A sum of squares for the ionic Hubbard model on a bow tie

The operator cᵢσ removes an electron of spin σ, with nᵢσ = c†ᵢσcᵢσ and nᵢ = nᵢ↑ + nᵢ↓. Summing over both spins, over all sites and over the bonds 1–2, 1–3, 2–3, 3–4, 3–5, 4–5, H = −Σ t(c†ᵢσcⱼσ + h.c.) + Σ U nᵢ↑nᵢ↓ + Σ ε nᵢ. There are N particles. Enclose the lowest eigenvalue E₀ for
  (a) t = 2 on 1–2, 4–5 and 1 elsewhere; U = 3; ε = −2 on site 3 and 0 elsewhere; N = 5
  (b) t = 3 on 1–2, 4–5 and 1 elsewhere; U = 4; ε = −1 on site 3 and 0 elsewhere; N = 6

Bounds are rounded outwards (lower ones down, upper ones up). Unless stated otherwise, percentages come from the rounded numbers as printed.

(a) The aim is to write the energy as a constant plus squares A†A, whose means cannot be negative. H is unchanged by complex conjugation, ↑ ↔ ↓ and the site permutations (1 4 2 5) and (1 2). Average the ground state over the group that these generate, and write ≃ between operators that then have equal means. Then H ≃ −4n₃↑ − 16c†₁↑c₂↑ − 16c†₁↑c₃↑ + 12n₁↑n₁↓ + 3n₃↑n₃↓. Take
  A₁ = 9c†₁↑ + 7c†₂↑ + 5c†₃↑ − 3n₁↓c†₁↑
    A₁†A₁ = 155 − 81n₁↑ − 45n₁↓ − 49n₂↑ − 25n₃↑ + 45n₁↑n₁↓ − (63c†₁↑c₂↑ + 45c†₁↑c₃↑ + 35c†₂↑c₃↑ − 21n₁↓c†₁↑c₂↑ − 15n₁↓c†₁↑c₃↑ + h.c.) ≃ 155 − 175n₁↑ − 25n₃↑ − 126c†₁↑c₂↑ − 160c†₁↑c₃↑ + 45n₁↑n₁↓ + 42n₁↑c†₁↓c₂↓ + 30n₁↑c†₁↓c₃↓
  A₂ = 5 − n₃↓ − 5n₄↓ − c†₄↓c₃↓ − 4c†₅↓c₃↓ − 5c†₅↓c₄↓ − 2n₄↑n₄↓ + 8n₅↑n₅↓
    A₂†A₂ = 25 + 8n₃↓ + 9n₃↓n₄↓ − 16n₃↓n₅↓ + 4n₄↑n₄↓ − 25n₄↓n₅↓ + 144n₅↑n₅↓ + 4n₃↓n₄↑n₄↓ − 16n₃↓n₅↑n₅↓ − 80n₄↓n₅↑n₅↓ − 32n₄↑n₄↓n₅↑n₅↓ + (20c†₃↓c₄↓ − 20c†₃↓c₅↓ − 25c†₄↓c₅↓ + n₃↓c†₄↓c₅↓ + 2n₄↑c†₃↓c₄↓ + 20n₄↓c†₃↓c₅↓ − 32n₅↑c†₃↓c₅↓ − 40n₅↑c†₄↓c₅↓ − 20n₅↓c†₃↓c₄↓ + 8n₄↑n₄↓c†₃↓c₅↓ − 8n₅↑n₅↓c†₃↓c₄↓ + h.c.) ≃ 25 + 8n₃↑ − 50c†₁↑c₂↑ + 148n₁↑n₁↓ − 25n₁↑n₂↑ − 7n₁↑n₃↑ − 80n₁↑c†₁↓c₂↓ − 60n₁↑c†₁↓c₃↓ + 2n₃↑c†₁↑c₂↑ − 80n₁↑n₁↓n₂↑ − 12n₁↑n₁↓n₃↑ − 32n₁↑n₁↓n₂↑n₂↓
  A₃ = c†₃↑c†₃↓ (a Q condition, as squares of pairs c†c† are called)
    A₃†A₃ = 1 − n₃↑ − n₃↓ + n₃↑n₃↓ ≃ 1 − 2n₃↑ + n₃↑n₃↓
  (Σn − 5) ≃ −5 + 8n₁↑ + 2n₃↑, whose mean is 0
Let W = 4A₁†A₁ + 2A₂†A₂ + 120A₃†A₃ + 87(Σn − 5), and compare it with the energy term by term:
operator | coefficient in W | in 40H
c†₁↑c₂↑ | 4·(−126) + 2·(−50) = −604 | −640
c†₁↑c₃↑ | 4·(−160) = −640 | −640
n₁↑n₁↓ | 4·45 + 2·148 = 476 | 480
n₃↑n₃↓ | 120 | 120
n₃↑ | 4·(−25) + 2·8 + 120·(−2) + 87·2 = −150 | −160
n₁↑ | 4·(−175) + 87·8 = −4 | 0
n₁↑c†₁↓c₂↓ | 4·42 + 2·(−80) = 8 | 0
n₁↑c†₁↓c₃↓ | 4·30 + 2·(−60) = 0 | 0
n₁↑n₃↑ | 2·(−7) = −14 | 0
n₃↑c†₁↑c₂↑ | 2·2 = 4 | 0
n₁↑n₁↓n₃↑ | 2·(−12) = −24 | 0
n₁↑n₁↓n₂↑ | 2·(−80) = −160 | 0
n₁↑n₂↑ | 2·(−25) = −50 | 0
n₁↑n₁↓n₂↑n₂↓ | 2·(−32) = −64 | 0
1 | 4·155 + 2·25 + 120 + 87·(−5) = 355 | 0
So 40H ≃ W − 355 + 4n₁↑ − 10n₃↑ − 36c†₁↑c₂↑ + 4n₁↑n₁↓ + 50n₁↑n₂↑ + 14n₁↑n₃↑ − 8n₁↑c†₁↓c₂↓ − 4n₃↑c†₁↑c₂↑ + 160n₁↑n₁↓n₂↑ + 24n₁↑n₁↓n₃↑ + 64n₁↑n₁↓n₂↑n₂↓. As ⟨W⟩ ≥ 0 and products of n's have means in [0, 1] and the other terms in [−½, ½], E₀ ≥ (−355 − 10 − 18 − 4 − 2)/40 = −9.725.

For an upper bound, take the product (unnormalized; a ket lists its sites' occupations 0, ↑, ↓ or 2, and its own creation operators stand in the order of those sites, ↑ before ↓):
  2|20↑⟩ + 3|↑↓↑⟩ − 2|↑02⟩ − 3|↓↑↑⟩ + 2|02↑⟩ − 2|0↑2⟩ on sites 1, 2 and 3, with ⟨c†₁↑c₂↑⟩ = 8/17, ⟨c†₁↓c₂↓⟩ = 6/17, ⟨c†₁↑c₃↑⟩ = ⟨c†₂↑c₃↑⟩ = 0, ⟨c†₁↓c₃↓⟩ = ⟨c†₂↓c₃↓⟩ = 5/17, ⟨n₁↑n₁↓⟩ = ⟨n₂↑n₂↓⟩ = 2/17, ⟨n₃↑n₃↓⟩ = ⟨n₃↓⟩ = 4/17, ⟨n₃↑⟩ = 1
  2|20⟩ + 3|↑↓⟩ − 3|↓↑⟩ + 2|02⟩ on sites 4 and 5, with ⟨c†₄↑c₅↑⟩ = ⟨c†₄↓c₅↓⟩ = 6/13, ⟨n₄↑n₄↓⟩ = ⟨n₅↑n₅↓⟩ = 2/13
The blocks are created one after another. Between two of them, hopping has mean 0, and densities are independent. This gives −4·(8/17) − 4·(6/17) − 4·(5/17) − 8·(6/13) = −1804/221 from the hopping, 6·(2/17) + 3·(4/17) + 6·(2/13) = 516/221 from the interaction and −2 − 2·(4/17) = −42/17 from the site terms. So ⟨H⟩ = −1834/221 ≤ −8.2986.

Hence −9.725 ≤ E₀ ≤ −8.2986, a gap of 17% of the energy that the trial state gains by hopping (8.163). Numerically (uncertified) E₀ ≈ −8.8308, so the lower bound has 63% of the slack. Of the unrounded lower bound's slack in the ground state, in shares rounded to add up, the squares in turn hold 8%, 43%, under 1%, and the leftover terms 49%.

(b) Average as before. Then H ≃ −2n₃↑ − 24c†₁↑c₂↑ − 16c†₁↑c₃↑ + 16n₁↑n₁↓ + 4n₃↑n₃↓. Take
  A₁ = c†₃↑ − n₃↓c†₃↑
    A₁†A₁ = 1 − n₃↑ − n₃↓ + n₃↑n₃↓ ≃ 1 − 2n₃↑ + n₃↑n₃↓
  A₂ = 3c†₃↑ + 11c†₄↑ + 8c†₅↑ − 4n₄↓c†₄↑
    A₂†A₂ = 194 − 9n₃↑ − 121n₄↑ − 72n₄↓ − 64n₅↑ + 72n₄↑n₄↓ − (33c†₃↑c₄↑ + 24c†₃↑c₅↑ + 88c†₄↑c₅↑ − 12n₄↓c†₃↑c₄↑ − 32n₄↓c†₄↑c₅↑ + h.c.) ≃ 194 − 257n₁↑ − 9n₃↑ − 176c†₁↑c₂↑ − 114c†₁↑c₃↑ + 72n₁↑n₁↓ + 64n₁↑c†₁↓c₂↓ + 24n₁↑c†₁↓c₃↓
  A₃ = 3 − 2n₄↓ − 2c†₅↑c₃↑ − 2c†₅↑c₄↑ − 6c†₅↓c₄↓ + 10n₅↑n₅↓
    A₃†A₃ = 9 + 4n₃↑ + 4n₄↑ + 28n₄↓ − 4n₃↑n₅↑ − 4n₄↑n₅↑ − 36n₄↓n₅↓ + 160n₅↑n₅↓ − 40n₄↓n₅↑n₅↓ + (4c†₃↑c₄↑ − 6c†₃↑c₅↑ − 6c†₄↑c₅↑ − 18c†₄↓c₅↓ + 4n₄↓c†₃↑c₅↑ + 4n₄↓c†₄↑c₅↑ − 4n₅↑c†₃↑c₄↑ − 60n₅↑c†₄↓c₅↓ − 20n₅↓c†₃↑c₅↑ − 20n₅↓c†₄↑c₅↑ − 12c†₃↑c†₅↓c₅↑c₄↓ − 12c†₄↑c†₅↓c₅↑c₄↓ + h.c.) ≃ 9 + 32n₁↑ + 4n₃↑ − 48c†₁↑c₂↑ − 4c†₁↑c₃↑ + 160n₁↑n₁↓ − 40n₁↑n₂↑ − 4n₁↑n₃↑ − 152n₁↑c†₁↓c₂↓ − 40n₁↑c†₁↓c₃↓ − 8n₁↑c†₂↑c₃↑ + 8n₁↑c†₂↓c₃↓ − 24c†₁↑c†₂↓c₂↑c₁↓ − 24c†₁↑c†₂↓c₃↑c₁↓ − 40n₁↑n₁↓n₂↑
  A₄ = 3c†₁↑c†₂↓ + 4c†₁↓c†₂↑ − 4c†₂↑c†₃↓ (a Q condition)
    A₄†A₄ = 41 − 9n₁↑ − 16n₁↓ − 32n₂↑ − 9n₂↓ − 16n₃↓ + 9n₁↑n₂↓ + 16n₁↓n₂↑ + 16n₂↑n₃↓ − (16c†₁↓c₃↓ − 16n₂↑c†₁↓c₃↓ − 12c†₁↑c†₂↓c₂↑c₁↓ + 12c†₁↑c†₂↓c₃↓c₂↑ + h.c.) ≃ 41 − 66n₁↑ − 16n₃↑ − 32c†₁↑c₃↑ + 25n₁↑n₂↓ + 16n₁↑n₃↓ + 32n₁↑c†₂↓c₃↓ + 24c†₁↑c†₂↓c₂↑c₁↓ + 24c†₁↑c†₂↓c₃↑c₁↓
  A₅ = 4c†₃↑c₄↓ + 4c†₄↑c₄↓ + 5c†₅↑c₄↓ (a G condition, as squares of one-body operators are called)
    A₅†A₅ = 57n₄↓ − 16n₃↑n₄↓ − 16n₄↑n₄↓ − 25n₄↓n₅↑ − (16n₄↓c†₃↑c₄↑ + 20n₄↓c†₃↑c₅↑ + 20n₄↓c†₄↑c₅↑ + h.c.) ≃ 57n₁↑ − 16n₁↑n₁↓ − 25n₁↑n₂↓ − 16n₁↑n₃↓ − 40n₁↑c†₁↓c₂↓ − 32n₁↑c†₁↓c₃↓ − 40n₁↑c†₂↓c₃↓
  (Σn − 6) ≃ −6 + 8n₁↑ + 2n₃↑, whose mean is 0
Let W = 96A₁†A₁ + 3A₂†A₂ + A₃†A₃ + A₄†A₄ + A₅†A₅ + 94(Σn − 6):
operator | in W | in 24H
c†₁↑c₂↑ | 3·(−176) − 48 = −576 | −576
c†₁↑c₃↑ | 3·(−114) − 4 − 32 = −378 | −384
n₁↑n₁↓ | 3·72 + 160 − 16 = 360 | 384
n₃↑n₃↓ | 96 | 96
n₃↑ | 96·(−2) + 3·(−9) + 4 − 16 + 94·2 = −43 | −48
n₁↑c†₁↓c₃↓ | 3·24 − 40 − 32 = 0 | 0
n₁↑ | 3·(−257) + 32 − 66 + 57 + 94·8 = 4 | 0
n₁↑c†₁↓c₂↓ | 3·64 − 152 − 40 = 0 | 0
n₁↑c†₂↓c₃↓ | 8 + 32 − 40 = 0 | 0
n₁↑n₁↓n₂↑ | −40 | 0
n₁↑n₃↑ | −4 | 0
n₁↑c†₂↑c₃↑ | −8 | 0
c†₁↑c†₂↓c₃↑c₁↓ | −24 + 24 = 0 | 0
n₁↑n₂↑ | −40 | 0
c†₁↑c†₂↓c₂↑c₁↓ | −24 + 24 = 0 | 0
n₁↑n₂↓ | 25 − 25 = 0 | 0
n₁↑n₃↓ | 16 − 16 = 0 | 0
1 | 96 + 3·194 + 9 + 41 + 94·(−6) = 164 | 0
So 24H ≃ W − 164 − 4n₁↑ − 5n₃↑ − 6c†₁↑c₃↑ + 24n₁↑n₁↓ + 40n₁↑n₂↑ + 4n₁↑n₃↑ + 8n₁↑c†₂↑c₃↑ + 40n₁↑n₁↓n₂↑. Thus E₀ ≥ (−164 − 4 − 5 − 3 − 4)/24 = −15/2 = −7.5.

For an upper bound, take the product:
  3|20⟩ + 4|↑↓⟩ − 4|↓↑⟩ + 3|02⟩ on sites 1 and 2, with ⟨c†₁↑c₂↑⟩ = ⟨c†₁↓c₂↓⟩ = 12/25, ⟨n₁↑n₁↓⟩ = ⟨n₂↑n₂↓⟩ = 9/50
  3|220⟩ + 4|2↑↓⟩ − 4|2↓↑⟩ + 3|202⟩ on sites 3, 4 and 5, with ⟨c†₃↑c₄↑⟩ = ⟨c†₃↓c₄↓⟩ = ⟨c†₃↑c₅↑⟩ = ⟨c†₃↓c₅↓⟩ = 0, ⟨c†₄↑c₅↑⟩ = ⟨c†₄↓c₅↓⟩ = 12/25, ⟨n₃↑n₃↓⟩ = ⟨n₃↑⟩ = ⟨n₃↓⟩ = 1, ⟨n₄↑n₄↓⟩ = ⟨n₅↑n₅↓⟩ = 9/50
This gives −24·(12/25) = −288/25 from the hopping, 16·(9/50) + 4 = 172/25 from the interaction and −2 from the site terms. So ⟨H⟩ = −6.64.

Hence −7.5 ≤ E₀ ≤ −6.64, a gap of 7.5% of the energy that the trial state gains by hopping (11.52). Numerically E₀ ≈ −6.6766, so the lower bound has 96% of the slack. The squares hold under 1%, 9%, 13%, 1%, under 1%, and the leftover terms 77%.